Anticommutators of three-fermion operators for the Hubbard model on an infinite decorated chain of four sites per cell

The number of electrons is free. h is the hopping below for each spin, plus U(n↑ − ½)(n↓ − ½) on each site of one cell. H is the sum of h over all shifts of the site numbers by multiples of 4. Enclose the ground-state energy per cell, e₀, for
  (a) the hopping (−4c₁†c₂ − 3c₁†c₅ − 3c₁†c₆ − 3c₂†c₃ − 2c₂†c₄ − 2c₂†c₇ − 2c₃†c₄ − 3c₄†c₇ + h.c.), with U = 8
  (b) the hopping (−4c₁†c₂ − 3c₁†c₅ − c₁†c₆ − c₂†c₃ − 4c₂†c₄ − 3c₂†c₇ − 3c₃†c₄ − 3c₄†c₇ + h.c.), with U = 8
  (c) the hopping (−3c₁†c₂ − c₁†c₅ − 4c₁†c₆ − c₂†c₃ − 3c₂†c₄ − 4c₂†c₇ − c₃†c₄ − 4c₄†c₇ + h.c.), with U = 32, 16, 16, 16 site by site
  (d) the hopping (−c₁†c₂ − 2c₁†c₅ − c₁†c₆ − c₂†c₃ − 2c₂†c₄ − 4c₂†c₇ − 2c₃†c₄ − 2c₄†c₇ + h.c.), with U = 8

Bounds are rounded outwards (lower ones down, upper ones up). Percentages come from the rounded numbers as printed.

(a) For the annihilator χ of one site and spin, let ζ = 2n − 1 for the opposite spin there. Let η be (U/8)ζχ plus each neighbour's annihilator times a share of that bond's hopping. Then η†η + ηη† is the number r², the sum of the squared coefficients. With A = rχ + η and B = rχ − η, A†A + BB† = 2r(r + K), where K is the site's shares of the bonds plus half its interaction. So K ≥ −r. Take, for one translate of each site,
  at c₅, η = ζc₅ − (3/2)c₁ − 2c₆ − (3/2)c₉ − (3/2)c₁₀, r² = 1 + 9/4 + 4 + 9/4 + 9/4 = 47/4
  at c₆, η = ζc₆ − (3/2)c₁ − 2c₅ − (3/2)c₇ − (3/2)c₈ − c₁₁, r² = 1 + 9/4 + 4 + 9/4 + 9/4 + 1 = 51/4
  at c₇, η = ζc₇ − c₂ − 2c₄ − (3/2)c₆ − c₈, r² = 1 + 1 + 4 + 9/4 + 1 = 37/4
  at c₄, η = ζc₄ − (1/2)c₂ − c₃ − c₇, r² = 1 + 1/4 + 1 + 1 = 13/4
Each bond's two shares add up to its hopping, so H is the sum of the K over sites and spins, and e₀ ≥ −2(√47/2 + √51/2 + √37/2 + √13/2) = −√13 − √37 − √47 − √51 ≥ −23.6854.

For an upper bound, use a product of dimers, between which hopping has mean 0. A dimer with hopping t and repulsions U and U′ has the ground-state energy −√(4t² + (U + U′)²/16), and a lone electron has −U/4. Take the dimers 1–2 and 4–7 in every cell. Then e₀ ≤ −√(64 + 16) − √(36 + 16) = −4√5 − 2√13 ≤ −16.1553.

Hence −23.6854 ≤ e₀ ≤ −16.1553, a gap of 92% of the trial energy's depth below the level of separate atoms (at −8).

(b) Take, for one translate of each site,
  at c₅, η = ζc₅ − (3/2)c₁ − (3/2)c₆ − (3/2)c₉ − (1/2)c₁₀, r² = 1 + 9/4 + 9/4 + 9/4 + 1/4 = 8
  at c₆, η = ζc₆ − (1/2)c₁ − (5/2)c₅ − (1/2)c₇ − 2c₈ − 2c₁₁, r² = 1 + 1/4 + 25/4 + 1/4 + 4 + 4 = 63/4
  at c₇, η = ζc₇ − c₂ − (3/2)c₄ − (1/2)c₆ − (3/2)c₈, r² = 1 + 1 + 9/4 + 1/4 + 9/4 = 27/4
  at c₄, η = ζc₄ − 2c₂ − (3/2)c₃ − (3/2)c₇, r² = 1 + 4 + 9/4 + 9/4 = 19/2
So e₀ ≥ −2(2√2 + 3√7/2 + 3√3/2 + √38/2) = −4√2 − 3√3 − 3√7 − √38 ≥ −24.9547.

Take the dimers 1–2 and 4–7 in every cell. Then e₀ ≤ −√(64 + 16) − √(36 + 16) = −4√5 − 2√13 ≤ −16.1553.

Hence −24.9547 ≤ e₀ ≤ −16.1553, a gap of 108% of the trial energy's depth below the level of separate atoms (at −8).

(c) Take, for one translate of each site,
  at c₅, η = 4ζc₅ − (1/2)c₁ − (3/2)c₆ − (1/2)c₉ − 2c₁₀, r² = 16 + 1/4 + 9/4 + 1/4 + 4 = 91/4
  at c₆, η = 2ζc₆ − 2c₁ − (3/2)c₅ − (1/2)c₇ − (3/2)c₈ − 2c₁₁, r² = 4 + 4 + 9/4 + 1/4 + 9/4 + 4 = 67/4
  at c₇, η = 2ζc₇ − 2c₂ − 2c₄ − (1/2)c₆ − (1/2)c₈, r² = 4 + 4 + 4 + 1/4 + 1/4 = 25/2
  at c₄, η = 2ζc₄ − (3/2)c₂ − (1/2)c₃ − 2c₇, r² = 4 + 9/4 + 1/4 + 4 = 21/2
So e₀ ≥ −2(√91/2 + √67/2 + 5√2/2 + √42/2) = −5√2 − √42 − √67 − √91 ≥ −31.2766.

Take the dimers 1–6 and 4–7 in every cell. Then e₀ ≤ −√(64 + 144) − √(64 + 64) = −8√2 − 4√13 ≤ −25.7359.

Hence −31.2766 ≤ e₀ ≤ −25.7359, a gap of 97% of the trial energy's depth below the level of separate atoms (at −20).

(d) Take, for one translate of each site,
  at c₅, η = ζc₅ − c₁ − (1/2)c₆ − c₉ − (1/2)c₁₀, r² = 1 + 1 + 1/4 + 1 + 1/4 = 7/2
  at c₆, η = ζc₆ − (1/2)c₁ − (1/2)c₅ − (1/2)c₇ − c₈ − 2c₁₁, r² = 1 + 1/4 + 1/4 + 1/4 + 1 + 4 = 27/4
  at c₇, η = ζc₇ − 2c₂ − (3/2)c₄ − (1/2)c₆ − (3/2)c₈, r² = 1 + 4 + 9/4 + 1/4 + 9/4 = 39/4
  at c₄, η = ζc₄ − c₂ − (1/2)c₃ − (1/2)c₇, r² = 1 + 1 + 1/4 + 1/4 = 5/2
So e₀ ≥ −2(√14/2 + 3√3/2 + √39/2 + √10/2) = −3√3 − √10 − √14 − √39 ≥ −18.3451.

Take the dimers 2–7, 5–9 and 6–11, repeated every eight sites, and one electron on each remaining site. Averaging over two cells, e₀ ≤ (−√(64 + 16) − √(16 + 16) − √(64 + 16) − 2 − 2)/2 = −2 − 2√2 − 4√5 ≤ −13.7726.

Hence −18.3451 ≤ e₀ ≤ −13.7726, a gap of 79% of the trial energy's depth below the level of separate atoms (at −8).